A particle in a convex heptagon

The vertices are A(0, 0), B(3, 0), C(5, 2), D(5, 3), E(3, 5), F(1, 4) and G(0, 3). Bound the lowest eigenvalue λ of the continuum −∇² with hard walls.

Bounds are rounded outwards (lower ones down, upper ones up), and mean energies are rounded up. Gaps and errors come from the printed bounds.

Each side has a linear function d that vanishes on it, and a point's distance from it is d/|∇d|.

side | function | length | value at (2, 2) | length/distance
AB | d₁ = y | 3 | 2 | 3/2
BC | d₂ = y + 3 − x | 2√2 | 3 | 4/3
CD | d₃ = 5 − x | 1 | 3 | 1/3
DE | d₄ = 8 − x − y | 2√2 | 4 | 1
EF | d₅ = x + 7 − 2y | √5 | 5 | 1
FG | d₆ = x + 3 − y | √2 | 3 | 2/3
GA | d₇ = x | 3 | 2 | 3/2

The area is S = 18.5, the perimeter P = 16.307, and the last column adds up to Q = 7.3333. As d₂ + d₆ = 6, the inradius is R ≤ 6/(√2 + √2) ≤ 2.122. With j = 2.4048255… the first zero of J₀, the classical inequalities for convex regions give:

name | inequality | bound
Hersch | λ ≥ (π/2R)² | 0.5479
Makai | λ ≥ (πP/4S)² | 0.4792
Faber–Krahn | λ ≥ πj²/S | 0.9820
Pólya–Szegő | λ ≤ j²Q/2S | 1.147
Pólya | λ ≤ (πP/2S)² | 1.918

Next, |∇ψ|² = (1/2)(∂xψ − ∂yψ)² + (1/2)(∂xψ + ∂yψ)². The longest chords in these directions are 3×(1, −1) (between G and B) and 4×(1, 1) (between A and (4, 4)). On a chord t×v, the squared derivative along v costs at least π²/t², so λ ≥ π²(1/18 + 1/32) ≥ 0.8567.

Barta's bound is the infimum of −∇²φ/φ for a positive φ. With φ = d₁^0.6 d₂^0.5 d₃^0.6 d₄^0.5 d₅^0.8 d₆^0.1 d₇^0.8 that ratio is

0.24/d₁² + 0.5/d₂² + 0.24/d₃² + 0.5/d₄² + 0.8/d₅² + 0.18/d₆² + 0.16/d₇² − 0.6/(d₁d₂) + 0.6/(d₁d₄) + 1.92/(d₁d₅) + 0.12/(d₁d₆) − 0.6/(d₂d₃) + 2.4/(d₂d₅) + 0.2/(d₂d₆) + 0.8/(d₂d₇) − 0.6/(d₃d₄) + 0.96/(d₃d₅) + 0.12/(d₃d₆) + 0.96/(d₃d₇) − 0.8/(d₄d₅) + 0.8/(d₄d₇) − 0.48/(d₅d₆) − 1.28/(d₅d₇) − 0.16/(d₆d₇).

Exact Bernstein coefficients on 25 triangles show it to be at least 0.735. At (2.4, 2.4), where d = (2.4, 3, 2.6, 3.2, 4.6, 3, 2.4), it is 0.7371. This bound is below Faber–Krahn's.

Crouzeix–Raviart elements prove λ₂ ≥ 2.33, so Temple's bound is mean − variance/(2.33 − mean). The trial states are d₁d₂d₃d₄d₅d₆d₇ times a polynomial. The mean energy and variance below belong to the polynomial that is best for Temple, and Rayleigh's upper bound has its own.

degree | terms | mean | variance | Temple | Rayleigh | gap/Rayleigh | time
0 | 1 | 1.179 | 0.673 | 0.594 | 1.179 | 50% | 8 ms
1 | 3 | 1.151 | 0.645 | 0.603 | 1.123 | 46% | 9 ms
2 | 6 | 1.126 | 0.551 | 0.668 | 1.067 | 37% | 10 ms
4 | 15 | 1.1441 | 0.451 | 0.763 | 1.047 | 27% | 20 ms
6 | 28 | 1.129 | 0.380 | 0.812 | 1.040 | 22% | 30 ms
8 | 45 | 1.116 | 0.323 | 0.849 | 1.0377 | 18% | 50 ms

Lehmann–Goerisch with 776 quintic finite-element functions gives 1.035816 ≤ λ ≤ 1.035819. Measured from the latter, Temple's error at degree 8 is about 99 times Rayleigh's. At F, with 161.6°, ψ grows as r^1.11, but these polynomials as r².